Lower bounds from smaller clusters, for charges (+5, −1, −1, −1, −2) of masses (10, 10, 2, 2, 1) in a plane

Five point charges move in a continuous plane, with H = Σ pᵢ²/2mᵢ + Σᵢ<ⱼ qᵢqⱼ/rᵢⱼ and ħ = 1. Particles 1 to 5 have charges +5, −1, −1, −1, −2 and masses 10, 10, 2, 2, 1. E is the bottom of the spectrum, at zero total momentum, with identical particles symmetric in space. Labels such as 12 name groups of particles. Bound E by splitting H.

Bounds are rounded outwards (lower ones down, upper ones up). Gaps, and percentages of them, come from the printed numbers.

If H is split into pieces, E is at least the sum of their ground energies. An attraction −g/r with kinetic energy νk²/2, where the momentum k is conjugate to the separation, has the ground energy −2g²/ν. An isolated pair has ν = 1/mᵢ + 1/mⱼ:
attracting pairs | g | ν | energy alone
12 | 5 | 0.2 | −250
13, 14 | 5 | 0.6 | −250/3
15 | 10 | 1.1 | −181.8

Drop the repulsions (23, 24, 25, 34, 35, 45) and divide each particle's kinetic energy equally among its attractions. Rounded down, the pairs get ν₁₂ = 0.125; ν₁₃ = ν₁₄ = 0.525; ν₁₅ = 1.025, so E ≥ −2[25/0.125 + 2 × 25/0.525 + 100/1.025] ≥ −785.6. Better, particle 1 gives all to 12. Then ν₁₂ = 0.2; ν₁₃ = ν₁₄ = 0.5; ν₁₅ = 1, and E ≥ −2[25/0.2 + 2 × 25/0.5 + 100/1] = −650.0.

At zero total momentum p₁ can be eliminated, and any combination Σcₙpₙ with cⱼ − cᵢ = 1 (and c₁ = 0) is conjugate to the separation of i and j. A semidefinite program picks
k₁₂ = p₂ + 0.365p₃ + 0.365p₄ + 0.289p₅, ν₁₂ = 0.1958
k₁₃ = 0.043p₂ + p₃ + 0.063p₄ + 0.044p₅, ν₁₃ = 0.567
k₁₄ = 0.043p₂ + 0.063p₃ + p₄ + 0.044p₅, ν₁₄ = 0.567
k₁₅ = 0.038p₂ + 0.049p₃ + 0.049p₄ + p₅, ν₁₅ = 1.078
To three decimals, Σνk² is 0.199p₂² + 0.598p₃² + 0.598p₄² + 1.097p₅² + 0.199p₂·p₃ + 0.199p₂·p₄ + 0.199p₂·p₅ + 0.2p₃·p₄ + 0.2p₃·p₅ + 0.2p₄·p₅, and twice the kinetic energy is 0.2p₂² + 0.6p₃² + 0.6p₄² + 1.1p₅² + 0.2p₂·p₃ + 0.2p₂·p₄ + 0.2p₂·p₅ + 0.2p₃·p₄ + 0.2p₃·p₅ + 0.2p₄·p₅. Unrounded, the latter minus the former is positive semidefinite. So E ≥ −2[25/0.1958 + 2 × 25/0.567 + 100/1.078] ≥ −617.3.

A triple can also keep part of a repulsion. Each takes a positive part of the kinetic form, which fixes its three ν (rounded here, with their shares of the isolated values; the rest of each is spent in triples that lack that pair). Its energy is at least inf (hφ)/φ for its Hamiltonian h and any φ > 0 (Barta). Here log φ is a polynomial of 255 terms in compactified distances, and Bernstein expansions verify the infimum. With optimized shares:
123 (and likewise 124): potential −1.325/r₁₂ − 1.45/r₁₃ + 1/r₂₃, with ν₁₂ = 0.05320 (27%), ν₁₃ = 0.13526 (23%), ν₂₃ = 0.10517 (18%). Its pair 12 alone would have −66.00, and the triple is above −71.60.
125: potential −2.35/r₁₂ − 4.2/r₁₅ + 2/r₂₅, with ν₁₂ = 0.09295 (46%), ν₁₅ = 0.40562 (37%), ν₂₅ = 0.36888 (34%). Its pair 12 alone would have −118.8, and the triple is above −150.82.
134: potential −1.15/r₁₃ − 1.15/r₁₄ + 1/r₃₄, with ν₁₃ = 0.1516 (25%), ν₁₄ = 0.1516 (25%), ν₃₄ = 0.2011 (20%). Its pair 13 alone would have −17.45, and the triple is above −21.01.
135 (and likewise 145): potential −2.4/r₁₃ − 2.9/r₁₅ + 2/r₃₅, with ν₁₃ = 0.2975 (50%), ν₁₅ = 0.3452 (31%), ν₃₅ = 0.4983 (33%). Its pair 15 alone would have −48.73, and the triple is above −56.41.
So E ≥ −2 × 71.60 − 150.82 − 21.01 − 2 × 56.41 ≥ −427.9.

From above, 300 correlated Gaussians give E ≤ −418.6, in ball arithmetic. Relative to that energy:
pieces | E ≥ | gap | seconds
pairs, equal shares | −785.6 | 88% | –
pairs, tuned shares | −650.0 | 55% | –
pairs, mixed momenta | −617.3 | 47% | 0.03
triples | −427.9 | 2.2% | 130
Thus −427.9 ≤ E ≤ −418.6, from the row for triples. Triples close 95% of the gap that pairs leave.

The rest is uncertified. The triples' own trial energies add up to −424.8, so up to about 33% of their gap comes from bounding them, and the rest from the splitting. With the repulsions dropped, the best triples would give about −613. In the Gaussian state the repulsion is 39.2 (23, 24), 48.4 (25), 11.4 (34) and 51.6 (35, 45), or 76% of the pairs' gap of 198.7. Each triple's mean in that state exceeds its bound. The last column is the loss, relative to |E|, of the best splitting without that triple and its copies.
triple | mean | excess, over all copies | loss without it
123 (×2) | −70.32 | 2.56 | 11%
125 | −148.68 | 2.14 | 13%
134 | −19.92 | 1.09 | 2.7%
135 (×2) | −54.72 | 3.38 | 13%

The relaxations' optimal ⟨1/r⟩, beside the Gaussian state's:
pairs | coupling | pairs' optimum | triples' optimum | Gaussians
12 | −5 | 102 | 97 | 97.8
13, 14 | −5 | 35.3 | 22 | 21.8
15 | −10 | 37.1 | 28 | 28.1
23, 24 | +1 | dropped | 19 | 19.6
25 | +2 | dropped | 23 | 24.2
34 | +1 | dropped | 10 | 11.4
35, 45 | +2 | dropped | 12 | 12.9